Γ₈⊗(e + t₂) Jahn–Teller model with anharmonicity: fourth level of a sector

An electronic quartet is coupled to five degenerate vibrations aᵢ through Hermitian 4×4 matrices with ΓᵢΓₖ + ΓₖΓᵢ = 2δᵢₖ. Their number of quanta, N = Σaᵢ†aᵢ, has no cut-off, and in units of one quantum
H = N + 0.1N(N − 1) + 0.6ΣᵢΓᵢ(aᵢ + aᵢ†).
Enclose the fourth-lowest eigenvalue E among the states that H connects to a state of one quantum that ΣΓᵢaᵢ annihilates.

Bounds are rounded outwards (lower ones down, upper ones up). Gaps come from the printed numbers.

With A = ΣΓᵢaᵢ, anticommutation gives AA† + A†A = 2N + 5. So repeated A† generates a chain from N = 1, along which A†A takes the values 0, 7, 2, 9, 4, …. In this chain d(n) = ⟨n|H|n⟩ and β(n) = ⟨n−1|H|n⟩², counting sites from 0.
d(2j) = (2j+1) + 0.1(2j+1)(2j) = 0.4j² + 2.2j + 1, β(2j) = 0.36(2j).
d(2j+1) = (2j+2) + 0.1(2j+2)(2j+1) = 0.4j² + 2.6j + 2.2, β(2j+1) = 0.36(2j+7).
Thus d = 1, 2.2, 3.6, 5.2, 7, 9, 11.2, 13.6, … and β = 0, 2.52, 0.72, 3.24, 1.44, 3.96, 2.16, 4.68, ….

For any weight q > 0, a link can lower the energy by at most qψ(n)² + (β/q)ψ(n−1)², by a completed square. So H ≥ diag R, with R(n) = d(n) − q(n) − β(n+1)/q(n+1) and q(0) = 0. For the tail, q(2j) = 0.75(2j) and q(2j+1) = 0.25(2j+7) give
R(2j) = 0.4j² + 2.2j + 1 − 0.75(2j) − 1.44 = 0.4j² + 0.7j − 0.44,
R(2j+1) = 0.4j² + 2.6j + 2.2 − 0.25(2j+7) − 0.48 = 0.4j² + 2.1j − 0.03.
Beyond site 8, R(n) ≥ R(10) = 13.06 ≥ x = 5.226, so there the pivots of H − x, eliminated inwards by p(n) = d(n) − x − β(n+1)/p(n+1), are at least q(n). From q(9) = 3.75, rounding down:
p(8): 10.974 − 5.4/3.75 → 9.534
p(7): 8.374 − 2.88/9.534 → 8.071
p(6): 5.974 − 4.68/8.071 → 5.394
p(5): 3.774 − 2.16/5.394 → 3.373
p(4): 1.774 − 3.96/3.373 → 0.599
p(3): −0.026 − 1.44/0.599 → −2.431
p(2): −1.626 + 3.24/2.431 → −0.294
p(1): −3.026 + 0.72/0.294 → −0.578
p(0): −4.226 + 2.52/0.578 → 0.133
With three negative pivots, Sylvester's law of inertia allows at most three levels below x, so E ≥ 5.226.

Cutting the chain after site 8 can only raise each level (Ritz). At x = 5.228, rounding up:
p(8): 10.972 → 10.972
p(7): 8.372 − 2.88/10.972 → 8.11
p(6): 5.972 − 4.68/8.11 → 5.395
p(5): 3.772 − 2.16/5.395 → 3.372
p(4): 1.772 − 3.96/3.372 → 0.598
p(3): −0.028 − 1.44/0.598 → −2.436
p(2): −1.628 + 3.24/2.436 → −0.297
p(1): −3.028 + 0.72/0.297 → −0.603
p(0): −4.228 + 2.52/0.603 → −0.048
Four are negative, so E < 5.228.

Likewise, with more digits and enough sites to converge, for levels 1 to 5:
level | uncoupled | lower | upper
1 | 1 | −0.1745 | −0.1744
2 | 2.2 | 2.1147 | 2.1148
3 | 3.6 | 3.4882 | 3.4883
4 | 5.2 | 5.2273 | 5.2274
5 | 7 | 6.8511 | 6.8512
Levels 2 and 3 stay at least 1.37 apart.

Levels 3 to 5 have the mean spacing D ≈ 1.68. Each row is a separate certificate, whose pivots keep more digits than the worked ones.
last site kept | lower (pivots) | upper (chain cut there) | gap/D | time
3 | 2.56 (tail) | 6.43 | 2.3 | 5 ms
4 | 5.07 | 5.75 | 0.40 | 5 ms
5 | 5.213 | 5.288 | 0.045 | 4 ms
7 | 5.22716 | 5.22758 | 2.5e-4 | 4 ms
8 | 5.227322 | 5.227358 | 2.1e-5 | 4 ms
10 | 5.227348652 | 5.227348666 | 8.3e-9 | 4 ms
(tail): set by the least R further out.

The uncertified eigenvector's largest weights are 47% on site 4, 21% on site 2 and 16% on site 5, with ⟨N⟩ ≈ 4.56.